He₂³⁺ at a bond length of 5 in a trap, lowest πu state: finding a lower bound with a short, complete proof

An electron moves around two fixed nuclei on the z axis: A, of charge 2, at z = −2.5, and B, of charge 2, at z = 2.5. Its distances are a from A, b from B and r from the origin. A harmonic trap of frequency 1 is centred on the origin. E is the lowest level with angular momentum 1 about the z axis. In atomic units, without the constant Coulomb energy between A and B,
  H = −∇²/2 + V, with V = −2/a − 2/b + r²/2.
A large variational calculation gives a computed E, which guides the searches but is not used in the proofs. The task is to prove a lower bound without a basis set, and to find an upper bound.

Use the prolate spheroidal coordinates λ = (a + b)/5 and μ = (a − b)/5, and let p = λ² − μ², so that λ ≥ 1, −1 ≤ μ ≤ 1 and V = 25(−1 + λ² + μ²)/8 − 8λ/(5p). The lowest state is unique and has no nodes beyond those that its symmetry forces, so it is χ times a function of λ and μ that is even in μ, where χ = x + iy. As ∇²χ = 0, ∇²(χf) = χΔf, where Δf = ∇²f + 2∇χ·∇f/χ. Then
  |∇λ|² = 4(λ² − 1)/(25p), |∇μ|² = 4(1 − μ²)/(25p), ∇λ·∇μ = 0, Δλ = 16λ/(25p), Δμ = −16μ/(25p).

The local energy of φ = χ exp(−S) is
  W = Hφ/φ = V + ΔS/2 − |∇S|²/2.
For any state ψ of this form, integration by parts gives ⟨ψ|H − W|ψ⟩ = ∫|∇ψ − ψ∇φ/φ|²/2 ≥ 0, so E ≥ inf W (Barta's inequality). Here S must be finite inside the region. It may have cusps, but no kink across a surface, which would add a delta function to W. To be checked by hand, the proof must be short, so allow at most 25 terms in the numerator of W minus a constant, as one fraction in λ and μ. Limits are for ε → 0⁺. Proved bounds are rounded outwards.

A beam search adds simple terms to S one at a time, within that limit, with constants sized from the variational calculation. At each step it keeps up to three forms of S, judged by their gap to the computed E and the length of the numerator, and in all it tries about 140. The steps below retrace the start of the winning form, and show in hindsight that all but the last fall short of the final bound. Each new term is compared with others that are picked afterwards, from those that do clearly worse, or from the best few of those that are too long for the search.

Start with S = αλ, for which
  W = −2α²(λ² − 1)/(25p) + 25(−1 + λ² + μ²)/8 + 8(α − 5)λ/(25p).
A search over simple configurations finds a few that bound inf W from above.
  At λ = 1.2, μ = 0 (in the midplane), W is W₁ = −11α²/450 + 4α/15 + 1/24.
  At λ = 1, μ = 0 (between A and B, in the midplane), W is W₂ = 8α/25 − 8/5.
So inf W ≤ 3W₁/4 + W₂/4 = −11α²/600 + 7α/25 − 59/160 = 6163/8800 − (11α − 84)²/6600. Whatever the coefficients, that is at most 0.71.

Some candidates for a term βf, with all the coefficients optimized (computed):
  f | terms in the numerator | best β | inf W
  ln(λ) | 8 | −6.5 | 0.69
  μ² | 6 | 0.89 | 0.71
Another candidate within the limit, ln(0.2 + μ²), does better at this step. But the winning form has f = μ², for which Δf = 8(1 − 5μ²)/(25p), so that S = αλ + βμ² and
  W = 4β(1 − μ²)/(25p) − 2α²(λ² − 1)/(25p) + 25(−1 + λ² + μ²)/8 + 8(α − 5)λ/(25p) − 16βμ²/(25p) − 8β²μ²(1 − μ²)/(25p).
A search over simple configurations finds a few that bound inf W from above.
  At λ = 1.1, μ = 0 (in the midplane), W is W₁ = −42α²/3025 + 16α/55 + 16β/121 − 281/352.
  At λ = 1.2, μ = 1 (on the axis, 0.50 from B), W is W₂ = −2α²/25 + 48α/55 − 16β/11 + 3/22.
So inf W ≤ 11W₁/12 + W₂/12 = −16α²/825 + 56α/165 − 3043/4224 = 3229/4224 − (4α − 35)²/825. Whatever the coefficients, that is at most 0.77.

Some candidates for a term γf, with all the coefficients optimized (computed):
  f | terms in the numerator | best γ | inf W
  ln(λ) | 8 | −6.8 | 0.82
  ln(λ² + μ²) | 19 | no gain (meaning under about 1% of what is left to gain)
  ln(1.5 + μ) + ln(1.5 − μ) | 14 | 4.4 | 0.89
  λμ⁴ | 13 | −0.73 | 0.88
Another candidate within the limit, 1/(1.5 + μ) + 1/(1.5 − μ), does better at this step. But the winning form has f = ln(1.5 + μ) + ln(1.5 − μ), for which Δf = (−16μ/(1.5 + μ) − 4(1 − μ²)/(1.5 + μ)² + 16μ/(1.5 − μ) − 4(1 − μ²)/(1.5 − μ)²)/(25p), so that S = αλ + βμ² + γ(ln(1.5 + μ) + ln(1.5 − μ)).
The winning form has one more term, λ², which raises inf W to about 1.0068 (computed). But no short proof is found beyond this step, so stop here.
This step's optimum has α ≈ 7.49, β ≈ 4.31 and γ ≈ 4.39. To leave room to round the coefficients, aim for E ≥ 0.88.

Round the coefficients to fractions one at a time, optimizing the rest again. Repeat with larger denominators, and keep the shortest proof found. With S = 7.5λ + 4.375μ² + 4.5(ln(1.5 + μ) + ln(1.5 − μ)),
  p(V − 0.88) = −1.6λ − 4.005λ² + 3.125λ⁴ + 4.005μ² − 3.125μ⁴
  pΔS/2 = 2.4λ + 0.7(1 − μ²) − 2.8μ² − 1.44μ/(1.5 + μ) − 0.36(1 − μ²)/(1.5 + μ)² + 1.44μ/(1.5 − μ) − 0.36(1 − μ²)/(1.5 − μ)²
  p|∇S|²/2 = 4.5(λ² − 1) + 0.08(1 − μ²)(8.75μ + 4.5/(1.5 + μ) − 4.5/(1.5 − μ))²
The variables separate, as p(W − 0.88) = F + G with
  F = 4.5 + 0.8λ − 8.505λ² + 3.125λ⁴
  G = 0.7(1 − μ²) + 1.205μ² − 3.125μ⁴ − 1.44μ/(1.5 + μ) − 0.36(1 − μ²)/(1.5 + μ)² + 1.44μ/(1.5 − μ) − 0.36(1 − μ²)/(1.5 − μ)² − 0.08(1 − μ²)(8.75μ + 4.5/(1.5 + μ) − 4.5/(1.5 − μ))²
Numerically, F is lowest near λ = 1.14, at −0.363, and G near μ = 0.32, at 0.374. As p > 0, it is enough to prove F ≥ −0.37 and G ≥ 0.37.
Clearing the denominators of F,
  N = 200(0.37 + F) = 974 + 160λ − 1701λ² + 625λ⁴
Put λ = 1 + v, with v ≥ 0. Then
  N = 58 − 742v + 2049v² + 2500v³ + 625v⁴
Rounding each coefficient down gives N ≥ Q, where
  Q = 58 − 742v + 2040v² + 2500v³ + 625v⁴
    Its terms come closest to cancelling near v = 0.14, so try simple squares, including some that are small there, and choose among them by linear programming:
    = (1 − 7v)²(455 + 434v + 96v²)/8 + 9/8 + 5v²/8 + 39v³/4 + 37v⁴
Clearing the denominators of G,
  M = 100(9 − 4μ²)²(G − 0.37) = 81 − 1098μ² + 6684μ⁴ − 10432μ⁶ + 4800μ⁸
Using the symmetry, take 0 ≤ μ ≤ 1. Then
  M = 80(1 − 7μ² + 6μ⁴)² + (1 + 1840μ⁴)(1 − μ²)² + 8μ²(1 − μ²)³(9 + 13μ²)/3 + μ⁴/3 + 104μ¹⁰/3
In the final forms, every term is a product of squares and of factors that are nonnegative in the allowed ranges, so W ≥ 0.88 everywhere, and E ≥ 0.88.

For an upper bound, try ψ = χP exp(−S), with S = αλ and P a polynomial. With the parameters optimized (computed), a constant polynomial gives 1.177.
For one more term in it, eight candidates are tried. The best, and a few of those that do clearly worse, would give:
  μ²: 1.039
  λ²: 1.168
  λμ²: 1.042
Keep μ².
The other seven are tried for the next term, and are listed in the same way:
  λμ²: 1.039
  μ⁴: 1.020
  λ: 1.039
Keep μ⁴.

Take S = 8λ and P = 3 − 6μ² + 4μ⁴. By the variational principle E ≤ ⟨WP² + |∇P|²/2⟩/⟨P²⟩, where ⟨X⟩ is the mean of X with weight |χ|² exp(−2S). Here
  W = V + ΔS/2 − |∇S|²/2 = 128/(25p) − 25/8 + 24λ/(25p) − 128λ²/(25p) + 25λ²/8 + 25μ²/8
  P² = 9 − 36μ² + 60μ⁴ − 48μ⁶ + 16μ⁸
  |∇P|²/2 = 32(9μ² − 33μ⁴ + 40μ⁶ − 16μ⁸)/(25p)
The volume element times |χ|² is proportional to (1 − μ²)(λ² − 1)(λ² − μ²), with μ from 0 to 1 and λ from 1 to ∞. Every integrand is then a polynomial times exp(−kλ), and the integrals Aₙ of λⁿ exp(−kλ) obey Aₙ = A₀ + nAₙ₋₁/k.
With the exact means, ⟨P²⟩ ≈ 5.6741 and ⟨WP² + |∇P|²/2⟩ ≈ 5.7958, which proves E ≤ 1.022.

Together, 0.88 ≤ E ≤ 1.022, a window of 0.142.